A one-dimensional complex A₃BC with contact forces

The real line holds three bosons A of mass 2 and charge −1, one particle B of mass 9 and charge 1 and one particle C of mass 2 and charge 1. H = Σpᵢ²/2mᵢ + Σgᵢⱼδ(xᵢ − xⱼ) over ten pairs (ħ = 1), with the charges' products g(AA) = 1, g(AB) = −1, g(AC) = −1 and g(BC) = 1. Is A₃BC stable, and where is the bottom E of its spectrum?

Decimal bounds are rounded outwards (lower ones down, upper ones up). Percentages come from the printed bounds.

A pair of reduced mass μ has the cusp exp(−κ|x|), with κ = −μg: κ(AA) = −1 × 1 = −1, κ(AB) = 1 × 18/11 = 18/11, κ(AC) = 1 × 1 = 1 and κ(BC) = −1 × 18/11 = −18/11. So AB is bound at −½ × 18/11 × 1 = −9/11 and AC is bound at −½ × 1 × 1 = −1/2.

Hall–Post: the internal kinetic energy is the sum of the pairs' relative ones with weights (mᵢ + mⱼ)/17, and each weight divides that pair's energy. Dropping the AA and BC repulsion leaves E ≥ −3 × (9/11)/(11/17) − 3 × (1/2)/(4/17) = −9843/968 ≥ −10.1684.

Barta: E is at least the least Hψ/ψ of any positive ψ. The product ψ of the ten cusps cancels every δ, and decays in each gap at the rate a = Σκ of the pairs spanning it. With vᵢ = −∂ᵢ ln ψ/mᵢ, the ten orderings up to reflection have
ordering | a | v | Hψ/ψ = −Σ½mv²
AAABC | 7/11, 36/11, 87/11, 15/11 | −7/22, −29/22, −51/22, 8/11, 15/22 | −1217/121
AAACB | 7/11, 36/11, 87/11, 36/11 | −7/22, −29/22, −51/22, 51/22, 4/11 | −145/11
AABAC | 7/11, 36/11, 0, 15/11 | −7/22, −29/22, 4/11, −15/22, 15/22 | −37/11
AABCA | 7/11, 36/11, 0, 7/11 | −7/22, −29/22, 4/11, −7/22, 7/22 | −29/11
AACAB | 7/11, 36/11, 7/11, 36/11 | −7/22, −29/22, 29/22, −29/22, 4/11 | −65/11
AACBA | 7/11, 36/11, 7/11, 7/11 | −7/22, −29/22, 29/22, 0, 7/22 | −445/121
ABAAC | 7/11, 7/11, 0, 15/11 | −7/22, 0, 7/22, −15/22, 15/22 | −137/121
ABACA | 7/11, 7/11, 0, 7/11 | −7/22, 0, 7/22, −7/22, 7/22 | −49/121
ACAAB | 7/11, 0, 7/11, 36/11 | −7/22, 7/22, −7/22, −29/22, 4/11 | −29/11
BAAAC | 36/11, 7/11, 0, 15/11 | −4/11, 29/22, 7/22, −15/22, 15/22 | −37/11
The least value, in AAACB, proves E ≥ −145/11 ≥ −13.1819. The rate between AC and A₂B is 0, so ψ is not normalizable and is no trial state.

The v need not be a gradient. Squaring ∂ᵢ + mᵢvᵢ proves E ≥ −max Σ½mv² whenever the separation speeds of two neighbours, before and after their exchange, add up to at least −2g: −2 for AA, 2 for AB, 2 for AC and −2 for BC. The optimum rounds to this, with v reversed and negated in mirror images.
ordering | v | Σ½mv²
AAABC | −0.01, −0.37, −1.37, 0.38, 0 | 2.6637
AAACB | 0, −0.1, −1.1, 1.2, 0 | 2.66
AABAC | −0.22, −1.22, 0.03, 0.28, 1.02 | 2.65965
AABCA | −0.19, −1.19, 0.3, −0.6, 0.66 | 2.6528
AACAB | −0.2, −1.2, −0.18, −0.48, 0.45 | 2.65405
AACBA | 0.01, −0.94, 0.91, −0.19, 0.88 | 2.64865
ABAAC | −0.86, −0.12, 0.63, −0.37, 1.15 | 2.6607
ABACA | −1.1, −0.16, 0.35, 0.5, 0.98 | 2.6581
ACAAB | −0.97, −0.62, 0.36, −0.64, 0.42 | 2.6583
BAAAC | −0.23, 1.03, 0.03, −0.82, 0.83 | 2.66115
In AACBA, for instance, AA has 2 × (−0.95) = −1.9, AC has 1.85 + 0.15 = 2 with ACABA, CB has −1.1 − 0.9 = −2 with AABCA and BA has 1.07 + 0.93 = 2 with AACAB. Hence E ≥ −2.6637.

For an upper bound, let the rate in a gap depend freely on the two groups that it separates: a = 1.2 for A–A₂BC, 3.5 for B–A₃C, 1.8 for C–A₃B, 3.4 for A₂–ABC, 1.9 for AB–A₂C, 1.3 for AC–A₂B and 6.4 for BC–A₃.
ordering | probability | v | Σ½mv² | contacts Σga
AAABC | 0.0199 | −0.6, −1.1, −1.5, 23/45, 0.9 | 5.806 | 1.2 + 3.4 − 6.4 + 1.8 = 0
AAACB | 0.0102 | −0.6, −1.1, −1.5, 1.45, 7/18 | 6.603 | 1.2 + 3.4 − 6.4 + 3.5 = 1.7
AABAC | 0.0981 | −0.6, −1.1, 7/30, −0.25, 0.9 | 2.688 | 1.2 − 3.4 − 1.3 − 1.8 = −5.3
AABCA | 0.1472 | −0.6, −1.1, 7/30, 0.05, 0.6 | 2.178 | 1.2 − 3.4 + 1.3 − 1.2 = −2.1
AACAB | 0.0345 | −0.6, −1.1, 0.75, −0.8, 7/18 | 3.453 | 1.2 − 3.4 − 1.9 − 3.5 = −7.6
AACBA | 0.1007 | −0.6, −1.1, 0.75, 7/90, 0.6 | 2.520 | 1.2 − 3.4 + 1.9 − 1.2 = −1.5
ABAAC | 0.1756 | −0.6, −7/90, 0.3, −0.25, 0.9 | 1.350 | −1.2 − 1.9 + 1.3 − 1.8 = −3.6
ABACA | 0.2633 | −0.6, −7/90, 0.3, 0.05, 0.6 | 0.8397 | −1.2 − 1.9 − 1.3 − 1.2 = −5.6
ACAAB | 0.0903 | −0.6, −0.05, −0.3, −0.8, 7/18 | 1.773 | −1.2 − 1.3 + 1.9 − 3.5 = −4.1
BAAAC | 0.0602 | −7/18, 0.8, 0.3, −0.25, 0.9 | 2.283 | −3.5 + 1.9 + 1.3 − 1.8 = −2.1
The unrounded entries give E ≤ −1.9322, and sums of 3, 8 and 24 such functions, with identical particles told apart and then symmetrized, give −2.0083, −2.0452 and −2.0794 (2.7 s).

Against E ≤ −2.0794, relative gaps are 389% for Hall–Post, 534% for Barta and 28% for the unrounded v, whose bound is −2.6566 (20 ms). Dropping the AA repulsion lowers that to −4.354. Dropping the BC repulsion lowers that to −3.209.

The same bound on the fragments gives thresholds of at least −2.1181 for A + A₂BC, at least −1.7174 for AC + A₂B, at least −1.7071 for AB + A₂C, at least −1.4406 for C + A₃B, at least −1.2943 for A₂ + ABC, at least −1.1472 for B + A₃C and 0 for BC + A₃. The upper bound is not below the value for A + A₂BC, so stability is left open.